Consistent marginals for the pair of XX chains with Ising rungs

Each cell n ∈ ℤ has two spins ½, with Pauli matrices (Xₙ, Yₙ, Zₙ) and (X′ₙ, Y′ₙ, Z′ₙ), and

H = Σₙ [XₙXₙ₊₁ + YₙYₙ₊₁ + X′ₙX′ₙ₊₁ + Y′ₙY′ₙ₊₁ + 0.5 ZₙZ′ₙ].

Bound the ground-state energy per cell, e, by requiring a cluster's density matrix to look translation invariant.

Gaps and percentages come from the printed, rounded numbers.

On the consecutive sites 1, 1′, 2, 2′, 3, 3′, 4 (written 1…4), sharing each term equally among its copies gives

K = (1/3) (X₁X₂ + X₂X₃ + X₃X₄ + Y₁Y₂ + Y₂Y₃ + Y₃Y₄) + (1/2) (X′₁X′₂ + X′₂X′₃ + Y′₁Y′₂ + Y′₂Y′₃) + (1/6) (Z₁Z′₁ + Z₂Z′₂ + Z₃Z′₃),

whose translates add up to H. The sectors of K begin at −2.9417 for even parity of the number of steps down from all spins up and −2.9417 for odd. So e ≥ −2.9417 (bounds are verified and rounded outwards). Averaged over translations, the true state has the same reduced density matrix (marginal) on sites 1…3 and on 2…4, and minimizing ⟨K⟩ under that condition raises the bound to −2.8617. To see what matters, each row below requires one more operator to have the same mean on all its copies in the cluster. Each was picked for its gain and simplicity, from up to 13 tried at that step.

operator | copies' means in the previous optimal density matrix | e ≥ | part of the full gain so far
ZₙZₙ₊₁ | −0.80, −0.21, −0.80 | −2.8688 | 91%
ZₙZ′ₙ | −0.24, −0.11, −0.13 | −2.8626 | 99%

The multipliers of these conditions add terms that cancel between translates. Rounded, they give the certificate

K′ = 0.35 X₁X₂ + 0.3 X₂X₃ + 0.35 X₃X₄ + 0.35 Y₁Y₂ + 0.3 Y₂Y₃ + 0.35 Y₃Y₄ + 0.5 X′₁X′₂ + 0.5 X′₂X′₃ + 0.5 Y′₁Y′₂ + 0.5 Y′₂Y′₃ + 0.1 Z₁Z′₁ + 0.25 Z₂Z′₂ + 0.15 Z₃Z′₃ − 0.15 Z₁Z₂ + 0.25 Z₂Z₃ − 0.1 Z₃Z₄.

The sectors of K′ begin at −2.8646 for even parity and −2.8646 for odd. So e ≥ −2.8646. The last row's −2.8626 uses the multipliers before rounding, and the full −2.8617 uses all the conditions, in separate certificates.

Matrix-product states of bond dimension χ give e ≤ −2.278 (χ = 2), −2.531 (χ = 4), −2.562 (χ = 8), −2.575 (χ = 16) and −2.579 (χ = 32). The best product state found has −2.000, so the correlation energy is about 0.579. The table's three lower bounds impose no condition, equal means for the terms of H, and equal marginals. The gap from the third to −2.579 is given relative to the correlation energy.

best cluster tried of each length | states | no condition | terms of H | marginals | gap | time
1…2′ | 16 | −4.032 | −4.032 | −4.032 | 251% | 0.02 s
1…3 | 32 | −3.445 | −3.444 | −3.438 | 148% | 0.03 s
1′…4 | 64 | −2.866 | −2.866 | −2.864 | 49% | 0.04 s
1…4 | 128 | −2.9417 | −2.8625 | −2.8617 | 49% | 0.1 s
1…4′ | 256 | −3.021 | −2.8617 | −2.8617 | 49% | 0.6 s

Hence −2.8617 ≤ e ≤ −2.579. The lower bound comes from the marginals on sites 1…4, by a separate certificate that is not printed. On sites 1…4′, operators outside H add nothing to the digits of −2.8617.

uncertified mean | optimum on 7 spins | on 8 | trial state
XₙXₙ₊₁ | −0.699 | −0.699 | −0.647
YₙYₙ₊₁ | −0.699 | −0.699 | −0.608
X′ₙX′ₙ₊₁ | −0.699 | −0.699 | −0.647
Y′ₙY′ₙ₊₁ | −0.699 | −0.699 | −0.609
ZₙZ′ₙ | −0.133 | −0.133 | −0.138
ZₙZₙ₊₁ | −0.506 | −0.506 | −0.412

The optimum has entropy 1.00 bits on sites 1…4 but 2.20 on 1…3, a drop that no translation-invariant state can have. On 1…4′ the drop is 2.0 bits.

With coefficient g on O = ZₙZ′ₙ, equal marginals within sites 1…4 and freshly optimized trial states with χ ≤ 16 give:

g | e ≥ | e ≤ | product state | gap | ⟨O⟩ at the optimum | in the trial state
0.25 | −2.837 | −2.550 | −2.000 | 52% | −0.066 | −0.068
0.5 | −2.8617 | −2.575 | −2.000 | 50% | −0.133 | −0.137
0.75 | −2.904 | −2.618 | −2.000 | 46% | −0.200 | −0.210
1 | −2.962 | −2.681 | −2.000 | 41% | −0.268 | −0.292
1.5 | −3.129 | −2.874 | −2.000 | 29% | −0.400 | −0.470